Two-sided bounds on the ionization energies of HBS

HBS is linear, in the order H–B–S along z. It has B–H = 1.19 Å and B–S = 1.61 Å. Ĥ is the Coulomb Hamiltonian of 10 electrons (12 more are frozen) in 9 orbitals: 5σ² 6σ² 7σ² 2π⁴ of Hartree–Fock (RHF) in cc-pVDZ, and the 4 virtual combinations closest to the STO-3G space. Its rounded integrals define a finite-basis problem, not the continuum one. Energies are in eV, with totals counted from E(RHF) = −422.815 Eh. The Fock levels are 5σ −26.34 (71% on S), 6σ −17.85 (48% on B), 7σ −14.06 (71% on S), 2π −10.88 (75% on S), 3π 5.61 (76% on B), 8σ 11.66 (49% on B) and 9σ 22.80 (51% on B). Percentages are uncertified weights of orbitals on atoms and, below, of vectors in excitations i → a of the RHF determinant (only the largest are listed).

ψ is the lowest of 1436 ¹A₁ states (in C₂v). Bound the vertical ionization energies I₁ ≤ I₂ ≤ …, counted within each symmetry, to ²B₂ and ²A₁ states of HBS⁺ in the same orbitals, with trial spaces of up to n + 1 holes and n particles (1h, 2h1p, …) and sharp floors under higher levels. Bounds are rounded outwards. Widths are taken from the printed bounds; other table entries, intermediate steps and diagnostics use unrounded values.

As exceptions, the intervals for I + ε and comparisons between bounds come from the printed numbers. In the tables, the Ritz value θ₁ is an upper bound, and so is rounded up.

A converged Temple bound fixes ψ's energy at −2.2192. Counted from there, Ritz values θ_j are upper bounds on I_j. Let W be the Gram matrix of their residuals, with W₁₁ = σ₁². Let β_m be level m + 1, rounded down after an untimed diagonalization and proved by a Cholesky factorization, so that I_(m+1) ≥ β_m. If θ_m < β_m, the eigenvalues of the m×m matrix θ_j δ_jk − W_jk/√((β_m − θ_j)(β_m − θ_k)) are lower bounds on I₁ to I_m (Lehmann; Temple for m = 1).

²B₂ has 2200 states, beginning with 94% 2π hole, 90% 2π² → 3π, 91% 2π² → 3π and 89% 2π² → 3π, and β₁ = 18.21, β₂ = 19.16 and β₃ = 20.01. The bare 2π hole has θ = 10.876 + 2.219, and 14% of its variance is from 2h1p terms; its largest part is 13% 2π³ → 3π². At 4h3p, θ₁ = 11.115, θ₂ = 18.287, W₁₁ = 2.718, W₂₂ = 4.643 and |W₁₂| = 0.6775. Temple gives I₁ ≥ 11.115 − 2.718/(18.21 − 11.115) ≈ 10.73. For m = 2 the diagonal is 11.115 − 2.718/8.045 = 10.78 and 18.287 − 4.643/0.873 = 12.97, and the coupling 0.6775/√(8.045×0.873) = 0.256, so I₁ ≥ 10.74 and I₂ ≥ 12.99.
space | size | ms | θ₁ | σ₁ | I₁ ≥ (m = 1) | I₁ ≥ (m = 2) | I₁ ≥ (m = 3) | I₂ without β₁
1h | 1 | 7 | 13.10 | 8.89 | −2.35 | – | – | –
2h1p | 26 | 19 | 12.58 | 7.70 | 2.05 | – | – | ≤ 20.55
3h2p | 200 | 25 | 11.23 | 2.98 | 9.95 | −144 | −159 | [10.13, 18.96]
4h3p | 725 | 70 | 11.12 | 1.65 | 10.73 | 10.74 | 10.80 | [13.79, 18.29]
5h4p | 1475 | 490 | 11.083 | 0.587 | 11.034 | 11.039 | 11.043 | [17.94, 18.23]
6h5p | 2000 | 1600 | 11.0792 | 0.147 | 11.0760 | 11.0764 | 11.0766 | [18.191, 18.218]
At 3h2p, m = 3 is 130 times looser than Temple.

²A₁ has 2308 states, beginning with 91% 7σ hole, 79% 6σ hole, 67% 7σ 2π → 3π and 77% 7σ 2π → 3π, and β₁ = 16.27, β₂ = 20.10 and β₃ = 20.73. The bare 7σ hole has θ = 14.060 + 2.219, and 29% of its variance is from 2h1p terms; its largest part is 22% 7σ 2π² → 3π². At 3h2p, Temple gives I₁ ≥ 13.918 − 3.705²/(16.27 − 13.918) ≈ 8.08.
space | size | ms | θ₁ | σ₁ | I₁ ≥ (m = 1) | I₁ ≥ (m = 2) | I₁ ≥ (m = 3) | I₂ without β₁
1h | 3 | 20 | 16.28 | 9.78 | – | −2966 | – | [−8.70, 20.07]
2h1p | 37 | 22 | 15.24 | 7.41 | −37.59 | −17.73 | – | [4.14, 18.12]
3h2p | 229 | 26 | 13.92 | 3.70 | 8.08 | 11.60 | – | [12.91, 16.56]
4h3p | 767 | 96 | 13.74 | 1.87 | 12.36 | 13.10 | 11.65 | [14.56, 16.39]
5h4p | 1541 | 880 | 13.691 | 0.777 | 13.456 | 13.595 | 13.604 | [16.187, 16.275]
6h5p | 2079 | 2400 | 13.6846 | 0.227 | 13.6646 | 13.6765 | 13.6772 | [16.243, 16.272]
At 6h5p, m = 3 is 2.7 times as tight as Temple.

The best bounds, including those from β, compare with Koopmans' theorem (ε is the Fock level, as rounded) as follows, for the distinct tabulated levels enclosed to within 2 eV:
state | largest part | I | width/I | Koopmans' −ε | I + ε
1 ²B₂ | 94% 2π hole | [11.0766, 11.0792] | 0.023% | 10.88 | [0.1966, 0.1992]
1 ²A₁ | 91% 7σ hole | [13.6772, 13.6846] | 0.054% | 14.06 | [−0.3828, −0.3754]
2 ²A₁ | 79% 6σ hole | [16.27, 16.272] | 0.012% | 17.85 | [−1.580, −1.578]
2 ²B₂ | 90% 2π² → 3π | [18.21, 18.218] | 0.044% | – | –